Seven quantum particles joined as a network of 17 bonds: bounds from springs

Seven distinguishable particles of mass 1, except that numbers 3 and 4 have mass 2, move in the two-dimensional continuum at zero total momentum. They are bonded along 12, 14, 15, 16, 17, 24, 25, 26, 27, 34, 35, 36, 37, 47, 56, 57, 67, and H = Σpᵢ²/2mᵢ + Σ_bonds v(r), with ħ = 1. Bound the ground-state energy E for v = √r and v = r⁴.

Bounds are rounded outwards (lower ones down, upper ones up), and the constants in their formulas in the safe direction. Percentages come from the printed numbers.

If the kinetic energy is at least Σap², with each p conjugate to its bond, then E is at least the sum of the lowest levels e(a) of ap² + v. The naive split divides each particle's 1/2m equally among its bonds. Any springs kr²/2 on the bonds give a split that wastes nothing: if their ground state has ⟨r²⟩ = D on a bond, then a = kD²/2 and p = Σₗ⟨rₗ·r⟩pₗ/⟨r²⟩ (optimized Hall–Post). In the tables D, a and e are rounded down in turn, and sums count each bond of a row. For k = 1 the normal modes' z = ω² solve (z − 6)²(2z² − 17z + 28)(2z² − 19z + 36) = 0, and are 2.23, 2.61, 6, 6, 6.27, 6.89, so Σω = ΣD ≈ 13.14.
bonds | naive a | D | a
12, 56 | 1/10 + 1/10 = 1/5 | 0.816496 | 0.333332
14, 24, 35, 36 | 1/10 + 1/16 = 13/80 | 0.743296 | 0.276244
15, 16, 25, 26 | 1/10 + 1/10 = 1/5 | 0.825504 | 0.340728
17, 27, 57, 67 | 1/10 + 1/12 = 11/60 | 0.790763 | 0.312653
34 | 1/16 + 1/16 = 1/8 | 0.651231 | 0.212050
37, 47 | 1/16 + 1/12 = 7/48 | 0.707658 | 0.250389

For v = √r, scaling gives e(a) ≥ 1.51575 a^(1/5). The best springs obey k ∝ 1/D^(3/4), solved by iteration (0.06 s) and rounded.
bond | naive e | e at k = 1 | tuned k | D | a | e
12 (×2) | 1.098 | 1.21675 | 0.8 | 0.90443 | 0.32719 | 1.21223
14 (×4) | 1.053 | 1.17188 | 0.88 | 0.79936 | 0.28114 | 1.17601
15 (×4) | 1.098 | 1.22210 | 0.79 | 0.91589 | 0.33134 | 1.21529
17 (×4) | 1.079 | 1.20126 | 0.83 | 0.86509 | 0.31057 | 1.19966
34 | 1.000 | 1.11151 | 1 | 0.67319 | 0.22659 | 1.12635
37 (×2) | 1.031 | 1.14908 | 0.92 | 0.74841 | 0.25765 | 1.15566
Summing over bonds gives E ≥ 18.178 (naive), 20.22413 (k = 1) and 20.22597 (tuned k). Parabolas α + 0.531 kr²/2 that touch v lie above it, so envelope theory gives Σα + Σω ≤ 13.209 + 12.078 × √0.531, and E ≤ 22.011. A Gaussian with variances sD has ⟨H⟩ ≤ 3.0194/s + 17.537 s^(1/4), so E ≤ 20.346 at s = 0.742. Write it as exp(−ρ²/4s). Any function of this hyperradius ρ sees at most −1.0065∇² + 9.5727 √ρ in 12 dimensions, the operator that reproduces those terms, so E ≤ 20.319.
Thus 20.22597 ≤ E ≤ 20.319. Relative to the best upper bound, the three splits fall short by 11%, 0.47% and 0.46%, and the envelope misses by 8.3%. Tuning the springs closes 2% of the gap left at k = 1.

For v = r⁴, scaling gives e(a) ≥ 2.34482 a^(2/3). The best springs obey k ∝ D, solved by iteration (0.06 s) and rounded.
bond | naive e | e at k = 1 | tuned k | D | a | e
12 (×2) | 0.801 | 1.12726 | 0.99 | 0.825488 | 0.337308 | 1.13621
14 (×4) | 0.698 | 0.99457 | 0.92 | 0.769648 | 0.272484 | 0.98553
15 (×4) | 0.801 | 1.14388 | 1 | 0.833474 | 0.347339 | 1.15863
17 (×4) | 0.756 | 1.08015 | 0.97 | 0.806015 | 0.315085 | 1.08574
34 | 0.586 | 0.83381 | 0.83 | 0.694864 | 0.200376 | 0.80292
37 (×2) | 0.649 | 0.93150 | 0.89 | 0.741109 | 0.244412 | 0.91662
Summing over bonds gives E ≥ 12.506 (naive), 17.82573 (k = 1) and 17.82818 (tuned k). Parabolas α + 2.23 kr²/2 that touch v lie below it, so envelope theory gives Σα + Σω ≥ −4.781 + 12.823 × √2.23, and E ≥ 14.367. A Gaussian with variances sD has ⟨H⟩ ≤ 3.2060/s + 85.528 s², so E ≤ 18.105 at s = 0.266. Functions of its hyperradius see at most −1.0687∇² + 0.50910 ρ⁴ in 12 dimensions, so E ≤ 18.021.
Thus 17.82818 ≤ E ≤ 18.021. Relative to the best upper bound, the three splits fall short by 31%, 1.1% and 1.1%, and the envelope misses by 20%. Tuning the springs closes 1% of the gap left at k = 1.